One electron on the bare nuclei of C₃H₇OP (SMILES C=C(P)CO)

The 12 nuclei of C₃H₇OP are fixed by this idealized Z-matrix, in bohr and degrees:
C1
C2 C1 2.55
P3 C2 3.5 C1 118
C4 C2 2.85 C1 124 P3 180
O5 C4 2.7 C2 110 C1 120
H6 C1 2.05 C2 122 P3 0
H7 C1 2.05 C2 121 P3 180
H8 P3 2.65 C2 98 C1 105
H9 P3 2.7 C2 98 C1 −160
H10 C4 2.05 C2 111 C1 −120
H11 C4 2.05 C2 112 C1 0
H12 O5 1.85 C4 107 C2 −40
One nonrelativistic electron in ℝ³ has H = −½Δ − Σ Zᵢ/rᵢ in atomic units. We enclose the deepest levels of this ion, C₃H₇OP⁴⁷⁺.

Bounds are rounded outwards (lower ones down, upper ones up). Percentages come from the printed numbers.

Near a nucleus Z, the other 11 attract by Φ + U₁ + U₂ + …, where the multipole Uₗ has the angular mean square (Mₗrˡ)²/(2l+1), so M₁ is the field. Its 1s level should be near e = −Z²/2 − Φ. Distances are shown rounded, but all sums use them unrounded.
P3: Φ = 6/5.21 + 6/3.5 + 6/5.45 + 8/6.12 + 1/5.45 + 1/7.14 + 1/2.65 + 1/2.7 + 1/5.88 + 1/7.25 + 1/6.09 ≈ 6.816, so e ≈ −119.316. The fields, 0.49 from C2, 0.22 from C1, 0.21 from O5, 0.20 from C4 and 7 more, combine to M₁ = 1.11; M₂ = 0.165 and M₃ = 0.061.
O5: Φ = 6/6.58 + 6/4.55 + 15/6.12 + 6/2.7 + 1/8.27 + 1/7.15 + 1/7.31 + 1/4.91 + 1/3.87 + 1/3.86 + 1/1.85 ≈ 8.563, so e ≈ −40.563. The fields, 0.82 from C4, 0.40 from P3, 0.29 from H12, 0.29 from C2 and 7 more, combine to M₁ = 1.63; M₂ = 0.320 and M₃ = 0.162.

Cutting space into disjoint balls and their exterior, with Neumann conditions, lowers every level. For a nucleus alone in a ball of radius d, the slopes of hydrogen's regular s and p solutions at Zd give floors, in units of Z²: P (d = 1) has its first two levels above −0.501×225 and −0.126×225; O (d = 1) has its first two levels above −0.501×64 and −0.159×64; C (d = 0.7) has no level under −0.522×36; H (d = 0.6) has no level under −2.557. In P3's ball the others attract by at most Σ Z/(distance − 1) ≈ 6/4.21 + 6/2.5 + 6/4.45 + 8/5.12 + 1/4.45 + 1/6.14 + 1/1.65 + 1/1.7 + 1/4.88 + 1/6.25 + 1/5.09, which rounds up to 8.9. The exterior's potential is harmonic, so it is lowest on some ball's surface. For each ball, here are that attraction, the floors under its first two levels, and the floor under the potential on its surface.
ball | others | first | second | surface
C1 | 11.9 | −30.7 | – | −20.5
C2 | 15.5 | −34.3 | – | −24.1
P3 | 8.9 | −121.7 | −37.3 | −23.9
C4 | 14.1 | −32.9 | – | −22.7
O5 | 11.9 | −44.0 | −22.1 | −19.9
H12 (the worst H) | 14.8 | −17.4 | – | −16.5
So at most 2 levels lie under ρ = −37.3, set by P3's second level, and the ground energy is at least −121.7, against −1152 for the united atom. The balls tried give no ρ a full hartree above the 1s levels of C, so those aren't enclosed.

With that count, Temple's lower bound lies about σ²/(−37.3 − e) under the energy of a trial function with variance σ². A plain 1s has σ² ≈ M₁²/Z² + 9M₂²/2Z⁴ + 45M₃²/Z⁶. The factor 1 + Σ Uₗ(1/(lZ²) + r/((l+1)Z)), over l ≤ L, cancels those multipoles and gains about 9M₁²/4Z⁴ + 15M₂²/2Z⁶ + 525M₃²/8Z⁸.
P3: σ² ≈ 1.11²/225 + 0.165²/11250 + 0.061²/253125 ≈ 0.0055, and with every remainder bounded it is at most 0.0056, costing 0.0056/82.0 = 6.8×10⁻⁵. Polarizing gains 5.5×10⁻⁵ + 1.8×10⁻⁸ + 9.5×10⁻¹¹, and leaves σ² ≤ 2.8×10⁻⁶, 3.8×10⁻⁸, 2.2×10⁻⁸ for L = 1, 2, 3.
O5: σ² ≈ 1.63²/64 + 0.320²/910 + 0.162²/5825 ≈ 0.042, and with every remainder bounded it is at most 0.042, costing 0.042/3.26 = 0.013. Polarizing gains 0.0015 + 2.9×10⁻⁶ + 1.0×10⁻⁷, and leaves σ² ≤ 0.00018, 2.3×10⁻⁵, 1.7×10⁻⁵ for L = 1, 2, 3.

Lehmann's method treats the 2 functions together: if (H−λ)(H−ρ) is negative on the span of m of them, m levels lie between λ and ρ. Terms between sites are bounded by Cauchy–Schwarz. This and Ritz's upper bounds take 0.2 s of interval arithmetic. The table has each level's enclosure without polarization, its widths before rounding as L grows, and the best enclosure.
level | near | L=0 | widths at L=1, 2, 3 | best | width/Φ
1 | P3 | [−119.316236, −119.316167] | 3×10⁻⁸, 4×10⁻¹⁰, 2×10⁻¹⁰ | [−119.316222561, −119.316222560] | 1×10⁻⁸%
2 | O5 | [−40.576, −40.562] | 5×10⁻⁵, 6×10⁻⁶, 4×10⁻⁶ | [−40.564137, −40.564132] | 6×10⁻⁵%

To more digits O5's e is in [−40.5626742, −40.5626741], so level 2 lies between 0.00145 and 0.00147 below it. The balls' −121.7 was 2.0% too low.